A one-dimensional complex ABCD with contact forces

The real line holds one particle A of mass 2 and charge −1, one particle B of mass 9 and charge −1, one particle C of mass 2 and charge 1 and one particle D of mass 9 and charge 1. H = Σpᵢ²/2mᵢ + Σgᵢⱼδ(xᵢ − xⱼ) over six pairs (ħ = 1), with the charges' products g(AB) = 1, g(AC) = −1, g(AD) = −1, g(BC) = −1, g(BD) = −1 and g(CD) = 1. Is ABCD stable, and where is the bottom E of its spectrum?

Decimal bounds, including those on the margin of stability, are rounded outwards (lower ones down, upper ones up). Percentages come from the printed bounds.

A pair of reduced mass μ has the cusp exp(−κ|x|), with κ = −μg: κ(AB) = −1 × 18/11 = −18/11, κ(AC) = 1 × 1 = 1, κ(AD) = 1 × 18/11 = 18/11, κ(BC) = 1 × 18/11 = 18/11, κ(BD) = 1 × 9/2 = 9/2 and κ(CD) = −1 × 18/11 = −18/11. So AC is bound at −½ × 1 × 1 = −1/2, AD is bound at −½ × 18/11 × 1 = −9/11, BC is bound at −½ × 18/11 × 1 = −9/11 and BD is bound at −½ × 9/2 × 1 = −9/4.

Hall–Post: the internal kinetic energy is the sum of the pairs' relative ones with weights (mᵢ + mⱼ)/22, and each weight divides that pair's energy. Dropping the AB and CD repulsion leaves E ≥ −(1/2)/(2/11) − (9/11)/(1/2) − (9/11)/(1/2) − (9/4)/(9/11) = −193/22 ≥ −8.7728.

Barta: E is at least the least Hψ/ψ of any positive ψ. The product ψ of the six cusps cancels every δ, and decays in each gap at the rate a = Σκ of the pairs spanning it. With vᵢ = −∂ᵢ ln ψ/mᵢ, the twelve orderings up to reflection have
ordering | a | v | Hψ/ψ = −Σ½mv²
ABCD | 1, 193/22, 9/2 | −1/2, −19/22, 47/22, 1/2 | −409/44
ABDC | 1, 193/22, 1 | −1/2, −19/22, 19/22, 1/2 | −3491/484
ACBD | 1, 0, 9/2 | −1/2, 1/2, −1/2, 1/2 | −11/4
ACDB | 1, 0, 9/2 | −1/2, 1/2, −1/2, 1/2 | −11/4
ADBC | 1, 49/22, 1 | −1/2, −3/22, 3/22, 1/2 | −323/484
ADCB | 1, 49/22, 9/2 | −1/2, −3/22, −25/22, 1/2 | −11/4
BACD | 9/2, 193/22, 9/2 | −1/2, −47/22, 47/22, 1/2 | −5507/484
BADC | 9/2, 193/22, 1 | −1/2, −47/22, 19/22, 1/2 | −409/44
BCAD | 9/2, 49/22, 9/2 | −1/2, 25/22, −25/22, 1/2 | −2339/484
BDAC | 9/2, 0, 1 | −1/2, 1/2, −1/2, 1/2 | −11/4
CABD | 1, 0, 9/2 | −1/2, 1/2, −1/2, 1/2 | −11/4
CBAD | 1, 49/22, 9/2 | −1/2, −3/22, −25/22, 1/2 | −11/4
The least value, in BACD, proves E ≥ −5507/484 ≥ −11.3781. The rate between AC and BD is 0, so ψ is not normalizable and is no trial state.

The v need not be a gradient. Squaring ∂ᵢ + mᵢvᵢ proves E ≥ −max Σ½mv² whenever the separation speeds of two neighbours, before and after their exchange, add up to at least −2g: −2 for AB, 2 for AC, 2 for AD, 2 for BC, 2 for BD and −2 for CD. The optimum rounds to this, with v reversed and negated in mirror images.
ordering | v | Σ½mv²
ABCD | −0.01, −0.39, 1.63, 0.02 | 3.34325
ABDC | −0.21, −0.6, 0.6, 0.21 | 3.3282
ACBD | −0.93, −0.33, −0.35, 0.63 | 3.3111
ACDB | −0.78, 0.62, −0.49, 0.53 | 3.3373
ADBC | −0.97, −0.4, 0.4, 0.97 | 3.3218
ADCB | −1.16, −0.04, −0.93, 0.5 | 3.3427
BACD | 0, −1.29, 1.29, 0 | 3.3282
BADC | −0.02, −1.63, 0.39, 0.01 | 3.34325
BCAD | −0.59, 0.29, −0.29, 0.59 | 3.3011
BDAC | −0.63, 0.35, 0.33, 0.93 | 3.3111
CABD | −0.78, 0.62, −0.49, 0.53 | 3.3373
CBAD | −1.16, −0.04, −0.93, 0.5 | 3.3427
In CABD, for instance, CA has 1.4 + 0.6 = 2 with ACBD, AB has −1.11 − 0.89 = −2 with CBAD and BD has 1.02 + 0.98 = 2 with CADB. Hence E ≥ −3.34325.

For an upper bound, let the rate in a gap depend freely on the two groups that it separates: a = 1.4 for A–BCD, 4.8 for B–ACD, 1.4 for C–ABD, 4.8 for D–ABC, 7.6 for AB–CD, 0.86 for AC–BD and 3.7 for AD–BC.
ordering | probability, rounded to sum to 1 | v | Σ½mv² | contacts Σga
ABCD | 0.0189 | −0.7, −31/45, 1.4, 8/15 | 5.866 | 1.4 − 7.6 + 4.8 = −1.4
ABDC | 0.0649 | −0.7, −31/45, 31/45, 0.7 | 5.251 | 1.4 − 7.6 + 1.4 = −4.8
ACBD | 0.1673 | −0.7, 0.27, −197/450, 8/15 | 2.705 | −1.4 − 0.86 − 4.8 = −7.06
ACDB | 0.1673 | −0.7, 0.27, −197/450, 8/15 | 2.705 | −1.4 + 0.86 − 4.8 = −5.34
ADBC | 0.1334 | −0.7, −23/90, 23/90, 0.7 | 1.568 | −1.4 − 3.7 − 1.4 = −6.5
ADCB | 0.0389 | −0.7, −23/90, −0.55, 8/15 | 2.366 | −1.4 + 3.7 − 4.8 = −2.5
BACD | 0.0055 | −8/15, −1.4, 1.4, 8/15 | 6.480 | 4.8 − 7.6 + 4.8 = 2
BADC | 0.0189 | −8/15, −1.4, 31/45, 0.7 | 5.866 | 4.8 − 7.6 + 1.4 = −1.4
BCAD | 0.0114 | −8/15, 0.55, −0.55, 8/15 | 3.165 | −4.8 − 3.7 − 4.8 = −13.3
BDAC | 0.1673 | −8/15, 197/450, −0.27, 0.7 | 2.705 | −4.8 − 0.86 − 1.4 = −7.06
CABD | 0.1673 | −0.7, 0.27, −197/450, 8/15 | 2.705 | −1.4 + 0.86 − 4.8 = −5.34
CBAD | 0.0389 | −0.7, −23/90, −0.55, 8/15 | 2.366 | −1.4 + 3.7 − 4.8 = −2.5
The unrounded entries give E ≤ −2.8765, and sums of 3, 8 and 24 such functions give −2.8914, −2.9374 and −2.9623 (0.70 s).

Against E ≤ −2.9623, relative gaps are 196% for Hall–Post, 284% for Barta and 12% for the unrounded v, whose bound is −3.3296 (10 ms). Dropping the AB repulsion lowers that to −4.135. Dropping the CD repulsion lowers that to −4.135. Uncertified, the optimum's multipliers (and the trial state) give probability 0.143 (0.160) to BDAC, 0.143 (0.159) to ACBD and 0.171 (0.148) to CABD, the trial state's three likeliest orderings, while ⟨δ⟩ is 0.15 (0.54) for AB, 1.15 (1.01) for AC, 1.01 (0.90) for AD, 1.01 (0.90) for BC, 3.79 (4.16) for BD and 0.15 (0.53) for CD.

The same bound on the fragments gives thresholds of −11/4 for AC + BD, at least −2.4945 for A + BCD, at least −2.4945 for C + ABD, −18/11 for AD + BC, at least −1.2943 for B + ACD, at least −1.2943 for D + ABC and 0 for AB + CD. So ABCD is stable, by at least 0.2123 and at most 0.5796, against AC + BD.